Bound states of a waveguide link with two leads

· · · · · · · ↑
· · · · · A B C
· · D · E F · ·
· G H I J K L ·
← M · N · O · ·

A to O are unit squares. Each arrow continues its row or column to infinity. With hard walls, bound the eigenvalues λₙ of −∇² below the continuum.

Bounds are rounded outwards (lower ones down, upper ones up). Gaps and binding energies come from the printed numbers.

The leads are 1 wide, so the continuum's edge is π² = 9.869604. Hersch's method gives each shared border its own number p, and adds p∫ψ² over that border to the energy on one side and −p∫ψ² on the other, which changes nothing in total. Each piece then separates into intervals with these Robin coefficients at their ends (∞ at walls), and λ₁ is at least the lowest piece's level. The table gives each interval's two coefficients and its ground state, with rounded constants and coordinates measured within the piece, and adds up the exact levels, each rounded down.

piece | x ends: ground state | y ends: ground state | level ≥
A | (∞, 2.5): sin(2.38x) | (−1.6, ∞): sinh(1.43(1−y)) | 5.66 − 2.04 = 3.62
B | (−2.5, 1.6): cosh(2.51(1−x) + 0.76) | (∞, ∞): sin(πy) | −6.29 + 9.86 = 3.57
C | (−1.6, ∞): sinh(1.43(1−x)) | (∞, 2.51): sin(2.38y) | −2.04 + 5.67 = 3.63
D | (∞, ∞): sin(πx) | (−2.5, ∞): sinh(2.46(1−y)) | 9.86 − 6.08 = 3.78
E | (∞, −0.3): sin(1.35x) | (−0.3, ∞): sin(1.35(1−y)) | 1.82 + 1.82 = 3.64
F | (0.3, ∞): sin(1.74(1−x)) | (−0.3, 1.6): sin(0.752(1−y) + 0.44) | 3.03 + 0.56 = 3.59
G | (∞, −1.4): sinh(1.14x) | (1.6, ∞): sin(2.20(1−y)) | −1.31 + 4.83 = 3.52
H | (1.4, −1.4): exp(1.4x) | (∞, 2.5): sin(2.38y) | −1.96 + 5.66 = 3.70
I | (1.4, −1.4): exp(1.4x) | (2.5, ∞): sin(2.38(1−y)) | −1.96 + 5.66 = 3.70
J | (1.4, −0.3): sin(0.702x + 0.46) | (∞, 0.3): sin(1.74y) | 0.49 + 3.03 = 3.52
K | (0.3, 2.5): sin(1.31(1−x) + 0.48) | (2.5, 0.3): sin(1.31y + 0.48) | 1.72 + 1.72 = 3.44
L | (−2.5, ∞): sinh(2.46(1−x)) | (∞, ∞): sin(πy) | −6.08 + 9.86 = 3.78
M | (2.51, ∞): sin(2.38(1−x)) | (∞, −1.6): sinh(1.43y) | 5.67 − 2.04 = 3.63
N | (∞, ∞): sin(πx) | (∞, −2.5): sinh(2.46y) | 9.86 − 6.08 = 3.78
O | (∞, ∞): sin(πx) | (∞, −2.5): sinh(2.46y) | 9.86 − 6.08 = 3.78

The leads at C and M, with p = −2.51, have π² − 2.51² ≥ 3.56. So λ₁ ≥ 3.44.

Cutting off a lead 1.5 widths down with a Robin wall of coefficient κ leaves a tail that costs at least its threshold minus κ². So λₙ is at least the smaller of that and the cut region's n-th level, which finite elements bound by Lehmann–Goerisch. The same functions, with tails that decay at the rate κ, give upper bounds. Binding is the edge minus the upper bound.

n | κ | lower | upper | binding/edge | gap/binding
1 | 2.421 | 4.00304 | 4.00308 | 59.4% | 0.00068%
2 | 1.667 | 7.08913 | 7.08947 | 28.2% | 0.012%
3 | 1.273 | 8.24793 | 8.24849 | 16.4% | 0.035%
4 | 1.237 | 8.33800 | 8.33864 | 15.5% | 0.042%
5 | 0.9044 | 9.05121 | 9.05136 | 8.29% | 0.018%
6 | 0.6706 | 9.41952 | 9.41971 | 4.56% | 0.042%

Neumann cuts at the arrows' tails leave level 7 at or above 10.08, so exactly six levels lie below the edge. The maps give the trial probabilities in percent (uncertified), with the sign of ψ, or ± where both signs matter.

n = 1, with under 1% in the leads:
 ·  ·  ·  ·  1 <1 <1
 · <1  · 18 23  ·  ·
<1 <1  1 23 32  1  ·
<1  · <1  ·  1  ·  ·

n = 2, with 1% in the leads:
  ·   ·   ·   ·  <1  <1  <1
  ·  +6   ·  <1  −1   ·   ·
+10 +37 +31  +4  −2  <1   ·
 +3   ·  +5   ·  <1   ·   ·

n = 3, with 2% in the leads:
  ·   ·   ·   ·  −2  −1  <1
  ·  +1   ·  −9  ±4   ·   ·
+10  +5  −8  −8 +29  +6   ·
 +7   ·  −2   ·  +6   ·   ·

n = 4, with 3% in the leads:
  ·   ·   ·   · +17  +6  +2
  ·  +1   ·  +4 +20   ·   ·
 +9  +4  −8  −7  −7  −1   ·
 +7   ·  −2   ·  −2   ·   ·

n = 5, with 16% in the leads:
  ·   ·   ·   ·  +7 +15 +21
  ·  <1   ·  −5  ±1   ·   ·
 −4  +2  +4  −3  +7  +2   ·
−10   ·  +1   ·  +2   ·   ·

n = 6, with 28% in the leads:
  ·   ·   ·   ·  −3  +5 +20
  ·  −2   ·  ±1  −7   ·   ·
 +3  −7  ±2  +8  ±1  <1   ·
+13   ·  <1   ·  <1   ·   ·